The Ising ferromagnet in a field on a three-dimensional net with coordination 4 and 5, from its Lee–Yang zeros

The infinite net has sites A to E in each cell (r₁,r₂,r₃). The bonds are A–B, A–C, A–D, A–D(0,0,−1), B–C(1,0,0), B–E, B–E(0,0,−1), C–D(−1,0,0), C–E, D–E(0,1,0), D–E(0,1,−1) and their translates, where a bare letter means cell 0. Relative to all spins up, each bond of unlike spins has weight u = e^(−2βJ) = 1/2, and each down spin z = e^(−2βh) = 2/3. Bound p = lim (ln Z)/N per site.

Bounds, including that on the zeros' angle, are rounded outwards (lower ones down, upper ones up). Gaps come from the printed numbers.

By Lee and Yang all zeros lie at z = e^(iθ), so p is the mean of g(x) = ½ ln(1/9 + (2/3)x) over x = 2 − 2cos θ in [0, 4], and g's derivatives alternate in sign. The cluster expansion p = Σ bₖzᵏ gives cₖ = ⟨cos kθ⟩ = −k bₖ, and then ⟨x⟩ = 2 − 2c₁, ⟨x²⟩ = 6 − 8c₁ + 2c₂, and so on.

A cell has three sites of coordination 4 and two sites of coordination 5, eleven bonds, no triangles and four four-rings. Expanding the density of down spins on Weitz's tree of self-avoiding walks gives, per cell of five sites:
5b₁ = 3u⁴ + 2u⁵, so c₁ = −1/20
5b₂ = 3u⁶ + 6u⁷ − (5/2)u⁸ − 6u⁹ − 3u¹⁰, so c₂ = −71/2560
5b₃ = 3u⁸ + 18u⁹ + 3u¹⁰ − 40u¹¹ − 26u¹² + 16u¹³ + 21u¹⁴ + (20/3)u¹⁵, so c₃ ≈ −0.01642
5b₄ = 2u⁹ + 3u¹⁰ + 38u¹¹ + (123/2)u¹² − 146u¹³ − 250u¹⁴ + 106u¹⁵ + (1227/4)u¹⁶ + 76u¹⁷ − 105u¹⁸ − 76u¹⁹ − (35/2)u²⁰, so c₄ ≈ −0.01221
5b₅ = 6u¹¹ + 15u¹² + 72u¹³ + 259u¹⁴ − 298u¹⁵ − 1480u¹⁶ − 102u¹⁷ + 2653u¹⁸ + 1434u¹⁹ − (8597/5)u²⁰ − 1736u²¹ − 8u²² + 574u²³ + 281u²⁴ + (252/5)u²⁵, so c₅ ≈ −0.009206
5b₆ = u¹² + 16u¹³ + 76u¹⁴ + 192u¹⁵ + (1401/2)u¹⁶ − 260u¹⁷ − 6073u¹⁸ − 4614u¹⁹ + (28821/2)u²⁰ + 17698u²¹ − 12035u²² − 25386u²³ − (5944/3)u²⁴ + 15134u²⁵ + 7930u²⁶ − 1726u²⁷ − (5751/2)u²⁸ − 1054u²⁹ − 154u³⁰, so c₆ ≈ −0.007374
The next cₖ are about −0.00606, −0.00509, −0.00433, −0.00373.

For k = 0, 1, …, the moments mₖ = ⟨xᵏ⟩ begin 1, 21/10, 8121/1280, 868353/40960, then about 74.2852, 267.596. The means of (4 − x)xᵏ begin 19/10, 2631/1280, 34227/8192, then about 10.5149, 29.5449. These means, and the rules and series below, use the unrounded cₖ.

A Gauss, Radau or Lobatto rule replaces the spectrum by a few weighted nodes with the same moments up to order K, fixing none, one or both ends of x's range as nodes. The others are the roots of a polynomial that is orthogonal under the weight which vanishes at those ends. The rule integrates a Hermite interpolant of g, whose remainder has one sign, so rules with a node at 0 give lower bounds and the others upper bounds.
K = 1: Lobatto gives (19/40) g(0) + (21/40) g(4) ≈ −0.522 + 0.268, so p ≥ −0.254.
   Gauss gives g(21/10), so p ≤ 0.207.
K = 2: Radau gives 0.3049 g(0) + 0.6951 g(2707/896) ≈ −0.335 + 0.262, so p ≥ −0.073.
   Radau gives 0.6511 g(1.082) + 0.3489 g(4) ≈ −0.0597 + 0.1782, so p ≤ 0.119.
K = 3: Lobatto gives 0.2222 g(0) + 0.5140 g(2.033) + 0.2638 g(4) ≈ −0.244 + 0.098 + 0.135, so p ≥ −0.011.
   Gauss, from the roots of 1056512x² − 4301624x + 2330337, gives 0.4769 g(0.6434) + 0.5231 g(3.428) ≈ −0.147 + 0.229, so p ≤ 0.082.
K = 4: Radau, from the roots of x² − 5.037x + 5.124, gives 0.1737 g(0) + 0.4047 g(1.414) + 0.4216 g(3.623) ≈ −0.191 + 0.011 + 0.195, so p ≥ 0.015.
   Radau, from the roots of x² − 3.06735x + 1.11934, gives 0.3737 g(0.4234) + 0.4155 g(2.644) + 0.2108 g(4) ≈ −0.174 + 0.130 + 0.108, so p ≤ 0.064.

Gaps are relative to the last row's midpoint, p ≈ 0.0422, and K = 9 is skipped.
K | p ≥ | p ≤ | gap/p
5 | 0.027 | 0.055 | 66%
6 | 0.034 | 0.050 | 38%
7 | 0.0375 | 0.0464 | 21%
8 | 0.0394 | 0.0447 | 13%
10 | 0.0412 | 0.0431 | 4.5%
These rules and 10 exact moments took 5 s. Up to K = 3 the lower rules don't beat the trivial p ≥ 0. The cluster expansion begins 1/30 + 71/11520 + 269/165888 + 31997/53084160 ≈ 0.04172. Over a range of z, until the bounds grow wide, K = 8 gives:
z | p ≥ | p ≤
1/10 | 0.005144 | 0.005145
1/4 | 0.013465 | 0.013467
1/2 | 0.02922 | 0.02963
2/3 | 0.0394 | 0.0447

The magnetization is M = ⟨(5/9)/(1/9 + (2/3)x)⟩. That function's derivatives have the opposite signs, so the K = 10 rules swap sides and give 0.869 ≤ M ≤ 0.910. The lowest node of the upper rule for p, x = 0.0913, proves that zeros come within 0.304 radians of z = 1.